Li₂⁵⁺ at a bond length of 10, lowest δu state: from a local energy fitted at a few configurations to a proof

An electron moves around two fixed nuclei on the z axis: A, of charge 3, at z = −5, and B, of charge 3, at z = 5. Its distances are a from A and b from B. E is the lowest level with angular momentum 2 about the z axis that is odd in z. In atomic units, without the constant Coulomb energy between A and B,
  H = −∇²/2 + V, with V = −3/a − 3/b.
A large variational calculation gives E ≈ −0.791023 (computed), and the continuum for this symmetry starts at 0. The task is to prove a lower bound without a basis set.

The configurations are |a − b| ≤ 10 ≤ a + b. Let c = (a² + b² − 100)/(2ab), the cosine of the angle between the directions to A and B. Also z = (a² − b²)/20. The lowest state is unique and has no nodes beyond those that its symmetry forces, so it is χ times a function of a and b that is symmetric in a and b, where χ = (x + iy)²z. As ∇²χ = 0, ∇²(χf) = χΔf, where Δf = ∇²f + 2∇χ·∇f/χ. Then
  |∇a|² = 1, |∇b|² = 1, ∇a·∇b = c, Δa = 10/(az) + 8/a, Δb = 8/b − 10/(bz).

The local energy of φ = χ exp(−S) is
  W = Hφ/φ = V + ΔS/2 − |∇S|²/2.
For any state ψ of this form, integration by parts gives ⟨ψ|H − W|ψ⟩ = ∫|∇ψ − ψ∇φ/φ|²/2 ≥ 0, so E ≥ inf W (Barta's inequality). Here S must be finite inside the region. It may have cusps, but no kink across a surface, which would add a delta function to W. It is easy to choose the coefficients that maximize the lowest W on a sample of configurations, but that proves nothing, since the optimum tends to push W down wherever it is not sampled. So minimize W numerically to find a counterexample, a simple configuration where W is lower, add it to the sample, and optimize again. The coefficients are rounded one at a time, optimizing the rest again. Rounding can lower W a little. The final bound is a round number just below inf W, and its gap to E comes from the printed numbers. Where W can diverge, the constraint is that its leading coefficient is not negative. Limits are for ε → 0⁺.

Take S = α(a + b) + β(a − b)² + γ/(a + b) + δ/(a² + b²), for which
  ∂S/∂a = α + 2β(a − b) − γ/(a + b)² − 2δa/(a² + b²)²,
  ∂S/∂b = α − 2β(a − b) − γ/(a + b)² − 2δb/(a² + b²)²,
  ΔS = 10α/(az) + 20β(a − b)/(az) − 10α/(bz) + 20β(a − b)/(bz) + 8α/a + 16β(a − b)/a + 8α/b − 16β(a − b)/b + 4β − 4βc − 10γ/(az(a + b)²) + 10γ/(bz(a + b)²) − 8γ/(a(a + b)²) − 8γ/(b(a + b)²) + 4γ/(a + b)³ + 4γc/(a + b)³ − 36δ/(a² + b²)² + 8δa²/(a² + b²)³ + 8δb²/(a² + b²)³ + 16δabc/(a² + b²)³.
The last three terms of S were picked by scanning about 15 simple ones, with constants sized from the variational wave function. That scan already optimized S over all configurations, and proved E ≥ −0.8043 with
  S = 0.61(a + b) − 0.0204(a − b)² − 6/(a + b) + 20/(a² + b²).
Here the coefficients are found again from a sample, and the known optimum's gap to E sets how finely to round, and when to stop.

Begin with a sample of typical configurations, drawn at random from the variational wave function and moved to the nearest points of a coarse grid:
  a = 11, b = 3 (on the side of B): W ≈ −1.27273 + 1.48052α − 8.36364β − 0.00649351γ − 0.000773782δ − (1.20605α − 0.00615329γ − 0.000999091δ)² − (11.8168β − 0.000349609δ)²
  a = 10, b = 2 (on the side of B): W ≈ −1.8 + 1.9833α − 13.8β − 0.0125γ − 0.0012802δ − (1.0488α − 0.0072834γ − 0.0011636δ)² − (15.179β − 0.00070169δ)²
  a = 9, b = 3 (on the side of B): W ≈ −1.3333 + 1.4691α − 0.88889β − 0.0092593γ − 0.0017833δ − (0.90267α − 0.0062685γ − 0.0013373δ)² − (13.064β − 0.00080642δ)²
  a = 10, b = 4 (on the side of B): W ≈ −1.05 + 1.22143α − 0.6β − 0.00535714γ − 0.000999426δ − (1.09545α − 0.00558901γ − 0.00113973δ)² − (10.7331β − 0.000398823δ)²
  a = 8, b = 4 (on the side of B): W ≈ −1.125 + 1.2396α + 4.875β − 0.0078125γ − 0.0023438δ − (0.82916α − 0.005758γ − 0.0015547δ)² − (9.1652β − 0.00071603δ)²

Round 1. The best coefficients for the sample are about δ = 0, γ = 340, β = −0.019 and α = 2.6657, and the lowest W in it is then −0.6862. That is above the computed E, so W must be lower somewhere else.
A counterexample is a = 10 + ε, b = ε (at B), where
  εW → 3α − 60β − 0.03γ − 3.
With these coefficients that is −4.1, so W → −∞. Add it to the sample.

Round 2. The best coefficients for the sample are about δ = 70, γ = 37, β = −0.021 and α = 0.95, and the lowest W in it is then −0.7788. That is above the computed E, so W must be lower somewhere else.
A counterexample is a = 1/ε + 10, b = 1/ε (far away, on the axis, on the side of B), where
  W → −2α².
With these coefficients that is −1.81. Add it to the sample.

Round 3. The best coefficients for the sample are about δ = 0, γ = 1.3, β = −0.0222 and α = 0.6315, and the lowest W in it is then −0.7977.
A counterexample is a = 9, b = 1 (between A and B, on the side of B), where
  W = −512β² + 128βδ/1681 − 8δ²/2825761 + 10α/3 − 92β/3 − γ/30 − 305δ/137842 − 10/3.
With these coefficients that is −0.8432. Add it to the sample.

Round 4. The best coefficients for the sample are about δ = 61, γ = −8.1, β = −0.0185 and α = 0.6313, and the lowest W in it is then −0.7984.
A counterexample is a = 5, b = 5 (between A and B, in the midplane), where
  W = 6α/5 + 12β − 3γ/250 − 9δ/1250 − 6/5.
With these coefficients that is −1.006. Add it to the sample.

Round 5. The best coefficients for the sample are about δ = 17, γ = −2.1, β = −0.0216 and α = 0.6321, and the lowest W in it is then −0.7992.
A counterexample is a = 8.5, b = 1.5 (between A and B, on the side of B), where
  W ≈ −2.353 + 2.353α − 11.06β − 0.02353γ − 0.002769δ − (19.8β − 0.001784δ)².
With these coefficients that is −0.8342. Add it to the sample.

Round 6. The best coefficients for the sample are about δ = 0, γ = −3.6, β = −0.0222 and α = 0.602, and the lowest W in it is then −0.8010.
A counterexample is a = 10, b = 3 (on the side of B), where
  W ≈ −1.3 + 1.4769α − 4.7β − 0.0076923γ − 0.0011506δ − (1.0724α − 0.0063454γ − 0.0011734δ)² − (12.907β − 0.00054319δ)².
With these coefficients that is −0.8077. Add it to the sample.

Round 7. The best coefficients for the sample are about δ = 22, γ = −5.5, β = −0.021 and α = 0.62, and the lowest W in it is then −0.8029.
A counterexample is a = 7.5, b = 2.5 (between A and B, on the side of B), where
  W ≈ −1.6 + 1.6α + 4β − 0.016γ − 0.0041984δ − (14.142β − 0.0018102δ)².
With these coefficients that is −0.8098. Add it to the sample.

Round 8. The best coefficients for the sample are about δ = 19, γ = −5.2, β = −0.0208 and α = 0.616, and the lowest W in it is then −0.8029.
A counterexample is a = 8, b = 2 (between A and B, on the side of B), where
  W ≈ −1.875 + 1.875α − 1.5β − 0.01875γ − 0.003435δ − (16.97β − 0.001835δ)².
With these coefficients that is −0.8070. Add it to the sample.

Round 9. The best coefficients for the sample are about δ = 15, γ = −4.3, β = −0.021 and α = 0.618, and the lowest W in it is then −0.8030.
A counterexample is a = 14, b = 6 (on the side of B), where
  W ≈ −0.71429 + 0.89286α − 3.2857β − 0.0017857γ − 0.00021782δ − (1.3363α − 0.0033408γ − 0.00049655δ)² − (7.4066β − 0.000068804δ)².
With these coefficients that is −0.8071. Add it to the sample.

Round 10. The best coefficients for the sample are about δ = 16, γ = −4.9, β = −0.0208 and α = 0.6134, and the lowest W in it is then −0.8029.
A counterexample is a = 8.25, b = 1.75 (between A and B, on the side of B), where
  W ≈ −2.0779 + 2.0779α − 5.5584β − 0.020779γ − 0.0030885δ − (18.385β − 0.0018171δ)².
With these coefficients that is −0.8046. Add it to the sample.

Round 11. The best coefficients for the sample are about δ = 13, γ = −4.3, β = −0.0208 and α = 0.614, and the lowest W in it is then −0.8031.
No configuration is much lower now. With S = 0.614(a + b) − 0.0208(a − b)² − 4.3/(a + b) + 13/(a² + b²), the inequality W ≥ −0.805, with its denominators cleared, was verified rigorously for all configurations by Bernstein subdivision. That proves E ≥ −0.805, which leaves a gap of 0.014 to the computed E. This bound is worse than the −0.8043 that the scan had already proved. Without rounding, the lowest W in the sample could reach −0.8029 (computed). So no coefficients can give more than about that, and the rest of the gap needs more terms.